# Squares built from the electrons' equations of motion: the out-of-plane π electrons of the molecule C=C=C=S

The molecule C₃H₂S (SMILES C=C=C=S, with its heavy atoms numbered from the left). Bond lengths in Å: C1–C2 1.31; C3–S 1.57. We keep 4 electrons in 4 atom-centred combinations of RHF/6-31G* orbitals, and freeze the other 32. They are 1 = p(C1), 2 = p(C2), 3 = p(C3), 4 = p(S). Only the Coulomb integrals (pp|qq) are kept, and the mean field of the others is included in h.

H = Σ h_pq E_pq + ½ Σ (pq|rs) (E_pq E_rs − δ_qr E_ps), where E_pq = a†_p↑ a_q↑ + a†_p↓ a_q↓. It is defined by these rounded integrals, in units of 10 millihartree, with h_pq = h_qp and (pq|rs) = (qp|rs) = (rs|pq). Any others are zero.
h11 = −101, h22 = −120, h33 = −123, h44 = −108, h12 = −16, h13 = 4, h14 = −1, h23 = −17, h24 = 3, h34 = −13
(11|11) = 62, (11|22) = 34, (11|33) = 19, (11|44) = 12, (22|22) = 65, (22|33) = 35, (22|44) = 18, (33|33) = 65, (33|44) = 30, (44|44) = 48

Proved bounds are rounded outwards, and the gaps between them come from the printed numbers. Means, estimates and other approximate numbers below are rounded one at a time, so a list of them can miss its exact total in the last digit, and one that shows as zero may just be small. The bounds and gains that are used to compare choices come from unrounded coefficients, so a proof with rounded ones can differ from them. Choices that are combined are tuned again together, so their gains do not simply add.

The aim is to bound the lowest energy E of 4 electrons from below, with one pair of squares for each spin orbital. Write a1 = a_1↑, s1↓ = 2 a†_1↓ a_1↓ − 1, z1 = E_11 − 1, T12 = E_12 + E_21 and |A|² = A†A. In these terms,
H = −304 − 5 z1 − 0.5 z2 − 6.5 z3 − 24 z4 − 16 T12 + 4 T13 − T14 − 17 T23 + 3 T24 − 13 T34 + 31 z1² + 32.5 z2² + 32.5 z3² + 24 z4² + 34 z1 z2 + 19 z1 z3 + 12 z1 z4 + 35 z2 z3 + 18 z2 z4 + 30 z3 z4

## A trial state

For an upper bound use a Gutzwiller state ψ. Start from the determinant with these molecular orbitals, given as unnormalized combinations of orbitals 1 to 4:
two electrons in each of (20, 14, 7, 0) and (−4, 0, 9, 20)
Expand it in occupations of the original orbitals, and multiply each term by g_p for every doubly occupied p, with g = (0.4, 1, 0.85, 0.45).
Summing exactly over its determinants gives, after rounding,
⟨z⟩ ≈ (−0.05, −0.04, −0.16, 0.26), with the variances (0.28, 0.35, 0.34, 0.29)
⟨T12⟩ ≈ 1.66, ⟨T13⟩ ≈ 0.29, ⟨T14⟩ ≈ −0.60, ⟨T23⟩ ≈ 0.78, ⟨T24⟩ ≈ −0.14, ⟨T34⟩ ≈ 1.63
and E ≤ −348.22.

## The squares

The commutator [a_p, H] is a sum of hops h_pq a_q, plus a_p times the potential of the other electrons. Take an operator of that form, with adjustable coefficients:
B_p = (φ_p + Δ_p s_p↓) a_p + Σ f_pq a_q, with φ_p = v_p + Σ Λ_pq z_q, and both sums over q ≠ p.
If B_p were exactly [a_p, H − μN], and removing an electron from p and adding one to it each cost a sharp energy w, measured from the chemical potential μ, then w a_p + B_p and w a_p† − B_p† would both annihilate the ground state. Scaling w and B_p together only changes the weight of their squares, so our w needn't be that energy. So let G_p be (|w a_p + B_p|² + |w a_p† − B_p†|²)/4w, plus the same with the spins exchanged. Its terms with six fermion operators cancel, and expanding gives
G_p = w/2 + ½ Σ f_pq (1 − Λ_pq/2w) T_pq + Δ_p (2 z_p² − 1) + (1 + Δ_p/w) φ_p z_p + (Σ f_pq² + Δ_p² + φ_p²)/2w ≥ 0.
We allow an f_pq only where h_pq isn't zero. Then f_pq + f_qp ≈ 2 h_pq would pay for a whole hop, though it is usually best to pay for only part. Each Δ_p takes 2 Δ_p z_p² out of the repulsion, and the constant is least when w² ≈ Σ f_pq² + Δ_p² + v_p². Whatever hopping is left over can still be bounded by filling levels, and whatever repulsion is left over can be dropped, so long as it stays positive.

## Using only each orbital's own repulsion

Begin with every Λ = 0. For charges that add up to zero, the repulsion is at least about 10.7 Σ z², so equal Δ could be at most about 5.4. Tuning all the coefficients numerically, and keeping the best of five attempts after rounding, gives
w1 = 19.6, B1 = (3.2 + 12.1 s1↓) a1 − 14.6 a2 − 1.5 a3 + 4.4 a4
w2 = 1.9, B2 = (0.2 + 0.8 s2↓) a2 − 1.4 a1 − a3
w3 = 21.7, B3 = (3.5 + 8.8 s3↓) a3 − 1.7 a1 − 11.6 a2 − 15.8 a4
w4 = 1, B4 = (−0.4 + 0.6 s4↓) a4 + 0.2 a1 − 0.7 a3

Expanded and rounded, without the terms that round to zero, these give
G1 ≈ 7.7 + 5.2 z1 − 7.3 T12 − 0.8 T13 + 2.2 T14 + 24.2 z1²
G2 ≈ 1.1 + 0.3 z2 − 0.7 T12 − 0.5 T23 + 1.6 z2²
G3 ≈ 13 + 4.9 z3 − 0.9 T13 − 5.8 T23 − 7.9 T34 + 17.6 z3²
G4 ≈ 0.4 − 0.6 z4 + 0.1 T14 − 0.4 T34 + 1.2 z4²

What the unrounded G leave is
H − Σ G ≈ −326.3 − 10.2 z1 − 0.8 z2 − 11.4 z3 − 23.4 z4 − 8 T12 + 5.6 T13 − 3.3 T14 − 10.7 T23 + 3 T24 − 4.8 T34 + 6.8 z1² + 30.9 z2² + 14.9 z3² + 22.8 z4² + 34 z1 z2 + 19 z1 z3 + 12 z1 z4 + 35 z2 z3 + 18 z2 z4 + 30 z3 z4
Exact elimination shows that its quadratic part W(z), before rounding, is nonnegative for charges that add up to zero, so we can drop the square W(z − m), with the tuned centre m = (−0.05, −0.15, 0.02, 0.18), which has the same sum as z. With the unrounded coefficients, that leaves a constant of at least −276.66 and a matrix of terms in the E_pq whose eigenvalues, rounded down, are −22.08, −18.14, −18.06 and 7.56. Filling the lowest gives E ≥ −276.66 − 2·22.08 − 2·18.14 = −357.1.

The lower bound is at most 8.88 below the upper bound. Evaluating each nonnegative part in ψ shows where that slack lies.

| part | slack |
| --- | --- |
| G1 | 0.71 |
| G2 | 0.10 |
| G3 | 1.10 |
| G4 | 0.06 |
| the dropped square W(z − m) | 4.98 |
| the one-electron part, above its minimum | 1.93 |

## Adding the other orbitals' charges

The Δ are limited by the patterns of charges on which W nearly vanishes, and it is smallest on about (0.6, −0.9, 1.0, −0.7). These squares make each charge fluctuate, but say nothing about how different charges are correlated, so the bound acts as if they fluctuated together in the cheapest way. A term Λ_pq lets G_p limit the covariance of z_p and z_q, so it should help most where the covariance that the bound assumes is furthest from that in ψ. The table has every pair. The last column is the gain from allowing that pair's two Λ (computed, allowing several squares for each orbital, and not proved).

| pair | covariance that the bound assumes | in ψ | gain |
| --- | --- | --- | --- |
| 1–2 | −0.24 | −0.24 | 1.05 |
| 1–3 | 0.23 | −0.02 | 2.10 |
| 1–4 | −0.18 | −0.03 | 1.55 |
| 2–3 | −0.29 | −0.08 | 1.81 |
| 2–4 | 0.23 | −0.02 | 2.03 |
| 3–4 | −0.23 | −0.25 | 1.03 |

A pair can help with others though not alone, so we start from all those in the table, and leave out each in turn, smallest gain first, if 90% of their combined gain remains. With several squares still allowed, all the pairs in the table would together gain about 2.85, and 1–3 and 2–3 alone give 2.69 of that. Tuning again as before, with just one G for each orbital, gives
w1 = 11.4, B1 = (1.7 + 7.7 s1↓ − 1.6 z3) a1 − 8.1 a2 − 0.8 a3 + 1.7 a4
w2 = 14.3, B2 = (1.8 + 6.8 s2↓ + 2.8 z3) a2 − 10.3 a1 − 6.8 a3 − 0.1 a4
w3 = 7.8, B3 = (−0.4 + 2.6 s3↓ − 10.3 z1 − 8 z2) a3 − 0.8 a1 − 6.2 a2 − 5.7 a4
w4 = 16.1, B4 = (−7.5 + 10.3 s4↓) a4 + 2.4 a1 − 0.1 a2 − 11.6 a3

Expanded and rounded, without the terms that round to zero, these give
G1 ≈ 3.8 + 2.8 z1 − 0.2 z3 − 4.1 T12 − 0.4 T13 + 0.9 T14 + 15.4 z1² + 0.1 z3² − 2.7 z1 z3
G2 ≈ 7.4 + 2.7 z2 + 0.4 z3 − 5.2 T12 − 3.1 T23 − 0.1 T24 + 13.6 z2² + 0.3 z3² + 4.1 z2 z3
G3 ≈ 6.3 + 0.5 z1 + 0.4 z2 − 0.5 z3 − 0.7 T13 − 4.7 T23 − 2.9 T34 + 6.8 z1² + 4.1 z2² + 5.2 z3² + 10.6 z1 z2 − 13.7 z1 z3 − 10.7 z2 z3
G4 ≈ 7.1 − 12.3 z4 + 1.2 T14 − 0.1 T24 − 5.8 T34 + 20.6 z4²

What the unrounded G leave is
H − Σ G ≈ −328.6 − 8.4 z1 − 3.6 z2 − 6.1 z3 − 11.7 z4 − 6.8 T12 + 5.1 T13 − 3.1 T14 − 9.2 T23 + 3.1 T24 − 4.4 T34 + 8.8 z1² + 14.8 z2² + 26.9 z3² + 3.4 z4² + 23.4 z1 z2 + 35.4 z1 z3 + 12 z1 z4 + 41.5 z2 z3 + 18 z2 z4 + 30 z3 z4
Exact elimination shows that its quadratic part W(z), before rounding, is nonnegative for charges that add up to zero, so we can drop the square W(z − m), with the tuned centre m = (0, −0.12, −0.05, 0.17), which has the same sum as z. With the unrounded coefficients, that leaves a constant of at least −288.74 and a matrix of terms in the E_pq whose eigenvalues, rounded down, are −17.82, −14.95, −14.95 and 7.78. Filling the lowest gives E ≥ −288.74 − 2·17.82 − 2·14.95 = −354.28.

The lower bound is at most 6.06 below the upper bound. Evaluating each nonnegative part in ψ shows where that slack lies.

| part | slack |
| --- | --- |
| G1 | 0.78 |
| G2 | 0.84 |
| G3 | 1.55 |
| G4 | 1.22 |
| the dropped square W(z − m) | 0.15 |
| the one-electron part, above its minimum | 1.53 |
| rounding of the total and of the rows above | −0.01 |

## Result

So −354.28 ≤ E ≤ −348.22 is proved for this Hamiltonian. The window is 6.06 wide (about 61 millihartree). Diagonalizing in floating point gives E ≈ −348.69, which isn't part of the proof.

# The same method for the out-of-plane π electrons of the molecule C=C=C=S with its C2–C3 bond stretched to 1.45 Å

The molecule C₃H₂S (SMILES C=C=C=S, with its heavy atoms numbered from the left), with its C2–C3 bond stretched from 1.26 to 1.45 Å. Bond lengths in Å: C1–C2 1.31; C3–S 1.57. We keep 4 electrons in 4 atom-centred combinations of RHF/6-31G* orbitals, and freeze the other 32. They are 1 = p(C1), 2 = p(C2), 3 = p(C3), 4 = p(S). Only the Coulomb integrals (pp|qq) are kept, and the mean field of the others is included in h.

H = Σ h_pq E_pq + ½ Σ (pq|rs) (E_pq E_rs − δ_qr E_ps), where E_pq = a†_p↑ a_q↑ + a†_p↓ a_q↓. It is defined by these rounded integrals, in units of 10 millihartree, with h_pq = h_qp and (pq|rs) = (qp|rs) = (rs|pq). Any others are zero.
h11 = −101, h22 = −116, h33 = −119, h44 = −107, h12 = −16, h13 = 3, h23 = −13, h24 = 2, h34 = −12
(11|11) = 61, (11|22) = 34, (11|33) = 18, (11|44) = 12, (22|22) = 64, (22|33) = 31, (22|44) = 17, (33|33) = 64, (33|44) = 30, (44|44) = 49

The aim is to bound the lowest energy E of 4 electrons from below, with one pair of squares for each spin orbital. Write a1 = a_1↑, s1↓ = 2 a†_1↓ a_1↓ − 1, z1 = E_11 − 1, T12 = E_12 + E_21 and |A|² = A†A. In these terms,
H = −301 − 6.5 z1 − 2 z2 − 8 z3 − 23.5 z4 − 16 T12 + 3 T13 − 13 T23 + 2 T24 − 12 T34 + 30.5 z1² + 32 z2² + 32 z3² + 24.5 z4² + 34 z1 z2 + 18 z1 z3 + 12 z1 z4 + 31 z2 z3 + 17 z2 z4 + 30 z3 z4

## A trial state

For an upper bound use a Gutzwiller state ψ. Start from the determinant with these molecular orbitals, given as unnormalized combinations of orbitals 1 to 4:
two electrons in each of (20, 14, 5, 0) and (−3, 1, 10, 20)
Expand it in occupations of the original orbitals, and multiply each term by g_p for every doubly occupied p, with g = (0.45, 0.95, 0.8, 0.45).
Summing exactly over its determinants gives, after rounding,
⟨z⟩ ≈ (0.01, −0.03, −0.19, 0.21), with the variances (0.30, 0.33, 0.31, 0.28)
⟨T12⟩ ≈ 1.74, ⟨T13⟩ ≈ 0.14, ⟨T23⟩ ≈ 0.62, ⟨T24⟩ ≈ −0.01, ⟨T34⟩ ≈ 1.67
and E ≤ −341.13.

## Using only each orbital's own repulsion

Begin with every Λ = 0. For charges that add up to zero, the repulsion is at least about 11.3 Σ z², so equal Δ could be at most about 5.7. Tuning all the coefficients numerically, and keeping the best of five attempts after rounding, gives
w1 = 5.4, B1 = (0.6 + 3.3 s1↓) a1 − 4.3 a2 − 0.3 a3
w2 = 24.7, B2 = (2.1 + 7.7 s2↓) a2 − 19.6 a1 − 12.6 a3 + 0.8 a4
w3 = 10, B3 = (1.6 + 3.1 s3↓) a3 − 0.6 a1 − 5.1 a2 − 7.9 a4
w4 = 15, B4 = (−6.1 + 8.6 s4↓) a4 + 0.5 a2 − 11.9 a3

Expanded and rounded, without the terms that round to zero, these give
G1 ≈ 2.2 + z1 − 2.2 T12 − 0.2 T13 + 6.6 z1²
G2 ≈ 16.9 + 2.8 z2 − 9.8 T12 − 6.3 T23 + 0.4 T24 + 15.4 z2²
G3 ≈ 6.9 + 2.1 z3 − 0.3 T13 − 2.6 T23 − 4 T34 + 6.2 z3²
G4 ≈ 7.3 − 9.6 z4 + 0.3 T24 − 6 T34 + 17.2 z4²

What the unrounded G leave is
H − Σ G ≈ −334.4 − 7.5 z1 − 4.8 z2 − 10.1 z3 − 13.9 z4 − 4.1 T12 + 3.5 T13 − 4.2 T23 + 1.4 T24 − 2.1 T34 + 23.9 z1² + 16.6 z2² + 25.8 z3² + 7.3 z4² + 34 z1 z2 + 18 z1 z3 + 12 z1 z4 + 31 z2 z3 + 17 z2 z4 + 30 z3 z4
Exact elimination shows that its quadratic part W(z), before rounding, is nonnegative for charges that add up to zero, so we can drop the square W(z − m), with the tuned centre m = (−0.09, −0.02, −0.12, 0.23), which has the same sum as z. With the unrounded coefficients, that leaves a constant of at least −287.19 and a matrix of terms in the E_pq whose eigenvalues, rounded down, are −17.02, −14.15, −13.99 and −2.19. Filling the lowest gives E ≥ −287.19 − 2·17.02 − 2·14.15 = −349.53.

The lower bound is at most 8.40 below the upper bound.

| part | slack |
| --- | --- |
| G1 | 0.39 |
| G2 | 1.02 |
| G3 | 0.47 |
| G4 | 1.01 |
| the dropped square W(z − m) | 4.12 |
| the one-electron part, above its minimum | 1.39 |

## Adding the other orbitals' charges

The Δ are limited by the patterns of charges on which W nearly vanishes, and it is smallest on about (0.7, −1.0, 1.0, −0.8). The table has every pair. The last column is the gain from allowing that pair's two Λ (computed, allowing several squares for each orbital, and not proved).

| pair | covariance that the bound assumes | in ψ | gain |
| --- | --- | --- | --- |
| 1–2 | −0.26 | −0.27 | 1.03 |
| 1–3 | 0.26 | −0.01 | 1.98 |
| 1–4 | −0.20 | −0.02 | 1.54 |
| 2–3 | −0.34 | −0.05 | 1.86 |
| 2–4 | 0.26 | −0.01 | 1.92 |
| 3–4 | −0.26 | −0.25 | 0.90 |

A pair can help with others though not alone, so we start from all those in the table, and leave out each in turn, smallest gain first, if 90% of their combined gain remains. With several squares still allowed, all the pairs in the table would together gain about 2.84, and 1–3 and 2–3 alone give 2.66 of that. Tuning again as before, with just one G for each orbital, gives
w1 = 8.8, B1 = (0.9 + 5.5 s1↓ − 1.8 z3) a1 − 6.7 a2 − 0.4 a3
w2 = 21.8, B2 = (2.4 + 8 s2↓ + 1.8 z3) a2 − 16.8 a1 − 10.9 a3 + a4
w3 = 26.1, B3 = (6.6 + 12.1 s3↓ + 12.1 z1 + 14.9 z2) a3 − 0.8 a1 − 9.7 a2 − 19.7 a4
w4 = 1, B4 = (−0.4 + 0.6 s4↓) a4 − 0.8 a3

Expanded and rounded, without the terms that round to zero, these give
G1 ≈ 3.2 + 1.5 z1 − 0.2 z3 − 3.4 T12 − 0.2 T13 + 11 z1² + 0.2 z3² − 2.9 z1 z3
G2 ≈ 13.7 + 3.3 z2 + 0.2 z3 − 8.4 T12 − 5.2 T23 + 0.5 T24 + 16 z2² + 0.1 z3² + 2.5 z2 z3
G3 ≈ 13.8 + 3.1 z1 + 3.8 z2 + 9.7 z3 − 0.3 T13 − 3.5 T23 − 9.9 T34 + 2.8 z1² + 4.3 z2² + 24.2 z3² + 6.9 z1 z2 + 17.7 z1 z3 + 21.8 z2 z3
G4 ≈ 0.5 − 0.6 z4 − 0.4 T34 + 1.2 z4²

What the unrounded G leave is
H − Σ G ≈ −332.3 − 11 z1 − 9 z2 − 17.7 z3 − 22.9 z4 − 4.3 T12 + 3.5 T13 − 4.3 T23 + 1.5 T24 − 1.8 T34 + 16.7 z1² + 11.7 z2² + 7.5 z3² + 23.3 z4² + 27.1 z1 z2 + 3.2 z1 z3 + 12 z1 z4 + 6.7 z2 z3 + 17 z2 z4 + 30 z3 z4
Exact elimination shows that its quadratic part W(z), before rounding, is nonnegative for charges that add up to zero, so we can drop the square W(z − m), with the tuned centre m = (−0.15, 0.01, −0.04, 0.18), which has the same sum as z. With the unrounded coefficients, that leaves a constant of at least −278.47 and a matrix of terms in the E_pq whose eigenvalues, rounded down, are −18.57, −16.11, −16.06 and −3.7. Filling the lowest gives E ≥ −278.47 − 2·18.57 − 2·16.11 = −347.83.

The lower bound is at most 6.70 below the upper bound.

| part | slack |
| --- | --- |
| G1 | 0.80 |
| G2 | 0.97 |
| G3 | 0.87 |
| G4 | 0.07 |
| the dropped square W(z − m) | 2.51 |
| the one-electron part, above its minimum | 1.47 |
| rounding of the total and of the rows above | 0.01 |

## Result

So −347.83 ≤ E ≤ −341.13 is proved for this Hamiltonian. The window is 6.70 wide (about 67 millihartree). Diagonalizing in floating point gives E ≈ −341.39, which isn't part of the proof.

# The same method for the out-of-plane π electrons of the molecule C=C=C=S with its C2–C3 bond stretched to 2.10 Å

The molecule C₃H₂S (SMILES C=C=C=S, with its heavy atoms numbered from the left), with its C2–C3 bond stretched from 1.26 to 2.10 Å. Bond lengths in Å: C1–C2 1.32; C3–S 1.57. We keep 4 electrons in 4 atom-centred combinations of RHF/6-31G* orbitals, and freeze the other 32. They are 1 = p(C1), 2 = p(C2), 3 = p(C3), 4 = p(S). Only the Coulomb integrals (pp|qq) are kept, and the mean field of the others is included in h.

H = Σ h_pq E_pq + ½ Σ (pq|rs) (E_pq E_rs − δ_qr E_ps), where E_pq = a†_p↑ a_q↑ + a†_p↓ a_q↓. It is defined by these rounded integrals, in units of 10 millihartree, with h_pq = h_qp and (pq|rs) = (qp|rs) = (rs|pq). Any others are zero.
h11 = −96, h22 = −106, h33 = −108, h44 = −107, h12 = −15, h13 = 1, h23 = −4, h24 = 1, h34 = −12
(11|11) = 61, (11|22) = 34, (11|33) = 15, (11|44) = 10, (22|22) = 62, (22|33) = 24, (22|44) = 14, (33|33) = 62, (33|44) = 30, (44|44) = 49

The aim is to bound the lowest energy E of 4 electrons from below, with one pair of squares for each spin orbital. Write a1 = a_1↑, s1↓ = 2 a†_1↓ a_1↓ − 1, z1 = E_11 − 1, T12 = E_12 + E_21 and |A|² = A†A. In these terms,
H = −290 − 6.5 z1 − 3 z2 − 8 z3 − 28.5 z4 − 15 T12 + T13 − 4 T23 + T24 − 12 T34 + 30.5 z1² + 31 z2² + 31 z3² + 24.5 z4² + 34 z1 z2 + 15 z1 z3 + 10 z1 z4 + 24 z2 z3 + 14 z2 z4 + 30 z3 z4

## A trial state

For an upper bound use a Gutzwiller state ψ. Start from the determinant with these molecular orbitals, given as unnormalized combinations of orbitals 1 to 4:
two electrons in each of (20, 13, 1, 0) and (−1, 0, 10, 20)
Expand it in occupations of the original orbitals, and multiply each term by g_p for every doubly occupied p, with g = (0.45, 0.95, 0.75, 0.55).
Summing exactly over its determinants gives, after rounding,
⟨z⟩ ≈ (0.03, −0.04, −0.32, 0.32), with the variances (0.30, 0.30, 0.30, 0.30)
⟨T12⟩ ≈ 1.83, ⟨T13⟩ ≈ 0.04, ⟨T23⟩ ≈ 0.13, ⟨T24⟩ ≈ 0.00, ⟨T34⟩ ≈ 1.76
and E ≤ −326.94.

## Using only each orbital's own repulsion

Begin with every Λ = 0. For charges that add up to zero, the repulsion is at least about 11.8 Σ z², so equal Δ could be at most about 5.9. Tuning all the coefficients numerically, and keeping the best of five attempts after rounding, gives
w1 = 9, B1 = (0.6 + 4.2 s1↓) a1 − 7.9 a2 − 0.2 a3
w2 = 20.4, B2 = (3.1 + 8.1 s2↓) a2 − 18 a1 − 4.9 a3 + 0.5 a4
w3 = 5, B3 = (1.7 + 2.3 s3↓) a3 − 0.1 a1 − 1.2 a2 − 4.2 a4
w4 = 21.8, B4 = (−12.2 + 9.2 s4↓) a4 + 0.5 a2 − 18.1 a3

Expanded and rounded, without the terms that round to zero, these give
G1 ≈ 4.8 + 0.9 z1 − 4 T12 − 0.1 T13 + 8.4 z1²
G2 ≈ 12.5 + 4.3 z2 − 9 T12 − 2.5 T23 + 0.3 T24 + 16.2 z2²
G3 ≈ 2.9 + 2.5 z3 − 0.1 T13 − 0.6 T23 − 2.1 T34 + 4.6 z3²
G4 ≈ 14.6 − 17.3 z4 + 0.3 T24 − 9.1 T34 + 18.4 z4²

What the unrounded G leave is
H − Σ G ≈ −324.8 − 7.4 z1 − 7.3 z2 − 10.5 z3 − 11.2 z4 − 2.1 T12 + 1.2 T13 − T23 + 0.5 T24 − 0.9 T34 + 22.1 z1² + 14.8 z2² + 26.4 z3² + 6.1 z4² + 34 z1 z2 + 15 z1 z3 + 10 z1 z4 + 24 z2 z3 + 14 z2 z4 + 30 z3 z4
Exact elimination shows that its quadratic part W(z), before rounding, is nonnegative for charges that add up to zero, so we can drop the square W(z − m), with the tuned centre m = (−0.11, 0.02, −0.19, 0.28), which has the same sum as z. With the unrounded coefficients, that leaves a constant of at least −274.51 and a matrix of terms in the E_pq whose eigenvalues, rounded down, are −14.9, −13.33, −13.31 and −8.75. Filling the lowest gives E ≥ −274.51 − 2·14.9 − 2·13.33 = −330.97.

The lower bound is at most 4.03 below the upper bound.

| part | slack |
| --- | --- |
| G1 | 0.11 |
| G2 | 0.45 |
| G3 | 0.22 |
| G4 | 0.56 |
| the dropped square W(z − m) | 2.13 |
| the one-electron part, above its minimum | 0.55 |
| rounding of the total and of the rows above | 0.01 |

## Adding the other orbitals' charges

The Δ are limited by the patterns of charges on which W nearly vanishes, and it is smallest on about (0.2, −0.7, −0.5, 1.0). The table has every pair. The last column is the gain from allowing that pair's two Λ (computed, allowing several squares for each orbital, and not proved).

| pair | covariance that the bound assumes | in ψ | gain |
| --- | --- | --- | --- |
| 1–2 | −0.28 | −0.30 | 0.18 |
| 1–3 | 0.26 | 0.00 | 1.15 |
| 1–4 | −0.24 | 0.00 | 1.08 |
| 2–3 | −0.26 | 0.00 | 1.09 |
| 2–4 | 0.25 | 0.00 | 1.09 |
| 3–4 | −0.25 | −0.30 | 0.17 |

A pair can help with others though not alone, so we start from all those in the table, and leave out each in turn, smallest gain first, if 90% of their combined gain remains. With several squares still allowed, all the pairs in the table would together gain about 1.51, and 1–3 and 2–3 alone give 1.41 of that. Tuning again as before, with just one G for each orbital, gives
w1 = 15.4, B1 = (0.7 + 7.3 s1↓ − 1.5 z3) a1 − 13.6 a2 + 0.1 a3
w2 = 14.9, B2 = (2.9 + 6.2 s2↓ + 1.2 z3) a2 − 13.1 a1 − 2.9 a3 + 0.5 a4
w3 = 5.1, B3 = (0.2 + 2.4 s3↓ − 10 z1 − 9.3 z2) a3 + 0.1 a1 − 2 a2 − 4.2 a4
w4 = 22.9, B4 = (−13.4 + 10.1 s4↓) a4 + 0.7 a2 − 18.7 a3

Expanded and rounded, without the terms that round to zero, these give
G1 ≈ 8.2 + z1 − 0.1 z3 − 6.8 T12 + 0.1 T13 + 14.6 z1² + 0.1 z3² − 2.2 z1 z3
G2 ≈ 8.9 + 4.1 z2 + 0.2 z3 − 6.6 T12 − 1.4 T23 + 0.3 T24 + 12.4 z2² + 1.7 z2 z3
G3 ≈ 2.8 − 0.4 z1 − 0.4 z2 + 0.3 z3 + 0.1 T13 − 1.9 T23 − 2.1 T34 + 9.8 z1² + 8.5 z2² + 4.8 z3² + 18.2 z1 z2 − 14.7 z1 z3 − 13.7 z2 z3
G4 ≈ 15.1 − 19.3 z4 + 0.4 T24 − 9.4 T34 + 20.2 z4²

What the unrounded G leave is
H − Σ G ≈ −325 − 7.1 z1 − 6.7 z2 − 8.5 z3 − 9.2 z4 − 1.7 T12 + 0.8 T13 − 0.7 T23 + 0.4 T24 − 0.6 T34 + 6.1 z1² + 10.1 z2² + 26.1 z3² + 4.3 z4² + 15.8 z1 z2 + 31.9 z1 z3 + 10 z1 z4 + 36 z2 z3 + 14 z2 z4 + 30 z3 z4
Exact elimination shows that its quadratic part W(z), before rounding, is nonnegative for charges that add up to zero, so we can drop the square W(z − m), with the tuned centre m = (−0.19, −0.01, −0.01, 0.21), which has the same sum as z. With the unrounded coefficients, that leaves a constant of at least −291.01 and a matrix of terms in the E_pq whose eigenvalues, rounded down, are −10.19, −9.16, −9.14 and −5.55. Filling the lowest gives E ≥ −291.01 − 2·10.19 − 2·9.16 = −329.71.

The lower bound is at most 2.77 below the upper bound.

| part | slack |
| --- | --- |
| G1 | 0.23 |
| G2 | 0.28 |
| G3 | 0.83 |
| G4 | 0.71 |
| the dropped square W(z − m) | 0.27 |
| the one-electron part, above its minimum | 0.43 |
| rounding of the total and of the rows above | 0.02 |

## Result

So −329.71 ≤ E ≤ −326.94 is proved for this Hamiltonian. The window is 2.77 wide (about 28 millihartree). Diagonalizing in floating point gives E ≈ −327.03, which isn't part of the proof.